The best order of 6 unequal ions on a ring

6 classical particles move on a circle of radius 1: 1 of kind A (charge q = 2), 1 of kind B (charge q = 3), 1 of kind C (charge q = 4), 2 of kind D (charge q = 6) and 1 of kind E (charge q = 9). A pair at chord distance r adds qq′/r. Find the order in the ground state, and enclose its energy E₀.

Bounds, including the cost of other orders, are rounded outwards (lower ones down, upper ones up), and the closest rival's energy down and its slack up. Percentages come from the printed bounds.

Clusters first. Each pair is best off diametrically opposite, which gives AB 1 × 3, AC 1 × 4, AD 2 × 6, AE 1 × 9, BC 1 × 6, BD 2 × 9, BE 1 × 13.5, CD 2 × 12, CE 1 × 18, DD 1 × 18, DE 2 × 27. So E₀ ≥ 179.5. The sum of a triple's three such pair energies has the minimum (certified as below) ABC 14.893 (×1), ABD 20.409 (×2), ABE 28.524 (×1), ACD 24.912 (×2), ACE 34.671 (×1), ADD 33.750 (×1), ADE 46.755 (×2), BCD 30.938 (×2), BCE 42.503 (×1), BDD 41.122 (×1), BDE 56.052 (×2), CDD 48.317 (×1), CDE 65.133 (×2), DDE 82.851 (×1). Each pair lies in 4 triples, and dividing the total by 4 gives E₀ ≥ 203.75. The 15 clusters of 4, divided by 6, give 223.01. The 6 clusters of 5, divided by 4, give 239.24.

In a fixed cyclic order a pair's angle θ stays between 0 and 2π, and with r = 2 sin(θ/2) its energy has a second derivative of at least (1/8)qq′. Under shifts δ with Σqδ = 0, the pairs' Taylor terms ½ × (1/8)qq′(δ − δ′)² add up to (15/8)Σqδ², as Σq = 30. So trial angles with net torques G (per radian) bound their whole order by E ≥ E_trial − Σ (2/15)G²/q. Take ADCDBE at 0, 51.6, 113.2, 174.9, 232.1, 299.2 degrees. For each later particle, a row gives the distance, the pair energy and the torque on that particle, each calculated from the angles.
A₁ | 0.87, 13.78578, 14.2586 | 1.67, 4.79129, 1.5796 | 1.998, 6.00595, 0.1337 | 1.797, 3.33923, −0.8161 | 1.012, 17.78537, −15.1572
D₂ | 1.024, 23.43554, 19.6567 | 1.76, 20.45307, 5.5179 | 2, 9.00009, −0.0196 | 1.662, 32.49158, −10.8756
C₃ | 1.026, 23.40129, 19.5891 | 1.722, 6.96714, 2.0561 | 1.997, 18.0247, −0.4723
D₄ | 0.957, 18.80124, 17.242 | 1.768, 30.53699, 8.0672
B₅ | 1.105, 24.42712, 18.4177
particle | G | slack
A₁ | 0.0014 | 1.31×10⁻⁷
D₂ | −0.0208 | 9.61×10⁻⁶
C₃ | 0.0634 | 0.000134
D₄ | −0.0685 | 0.000104
B₅ | 0.0447 | 8.88×10⁻⁵
E₆ | −0.0202 | 6.05×10⁻⁶
The rows' pair energies sum to 45.70762 + 85.38028 + 48.39313 + 49.33823 + 24.42712. The minimum for ADCDBE is therefore in [253.24603, 253.24638].

trial for ADCDBE | lower | upper | gap/E₀
equal spacing | 248.2 | 254.2 | 2.4%
equilibrium rounded to 5° | 252.0 | 253.5 | 0.59%
equilibrium rounded to 1° | 253.211 | 253.253 | 0.017%
equilibrium rounded to 0.1° | 253.24603 | 253.24638 | 0.00014%
Measured from the final upper bound, the cluster bounds leave 29%, 20%, 12% and 5.5%.

The closest rival, ADBDCE, taken at 0, 51.5, 107.9, 164.3, 226.5, 299.2, has the torques 0.008, 0.018, −0.05, 0.031, 0.021, −0.028, so it can't go below its energy less its slack, 253.3202 − 0.0002 = 253.32. Certifying all 30 orders (up to rotation and reflection) at their equilibria, in interval arithmetic, took 0.07 s. The table has the lowest 14 and the highest two.
rank | order | spacings, each to the nearest degree | E, at least
1 | ADCDBE | 52, 62, 62, 57, 67, 61 | 253.24633
2 | ADBDCE | 51, 56, 56, 62, 73, 61 | 253.3202
3 | ADDCBE | 52, 71, 61, 49, 66, 61 | 253.352
4 | ADBECD | 50, 57, 67, 73, 62, 51 | 253.371
5 | ACDDBE | 44, 61, 71, 57, 67, 60 | 253.374
6 | ADDBCE | 52, 70, 56, 49, 72, 61 | 253.421
7 | ACEBDD | 43, 72, 67, 57, 70, 50 | 253.504
8 | ABDDCE | 39, 56, 70, 63, 73, 59 | 253.529
9 | ACDBDE | 44, 61, 56, 57, 82, 60 | 253.582
10 | ABECDD | 39, 66, 73, 63, 70, 50 | 253.597
11 | ADCBDE | 52, 61, 48, 56, 82, 61 | 253.603
12 | ADCBED | 51, 61, 49, 67, 82, 51 | 253.607
13 | ADBCDE | 51, 56, 48, 62, 82, 61 | 253.617
14 | ABDCDE | 39, 56, 62, 62, 82, 60 | 253.677
29 | ABCDED | 38, 47, 61, 82, 82, 50 | 254.232
30 | ABDEDC | 38, 56, 82, 82, 61, 42 | 254.29
The first equilibrium's energy is at most 253.24634. So 253.24633 ≤ E₀ ≤ 253.24634, and the ground state is ADCDBE. Any inequivalent order costs at least 0.073 more, about 0.029% of E₀.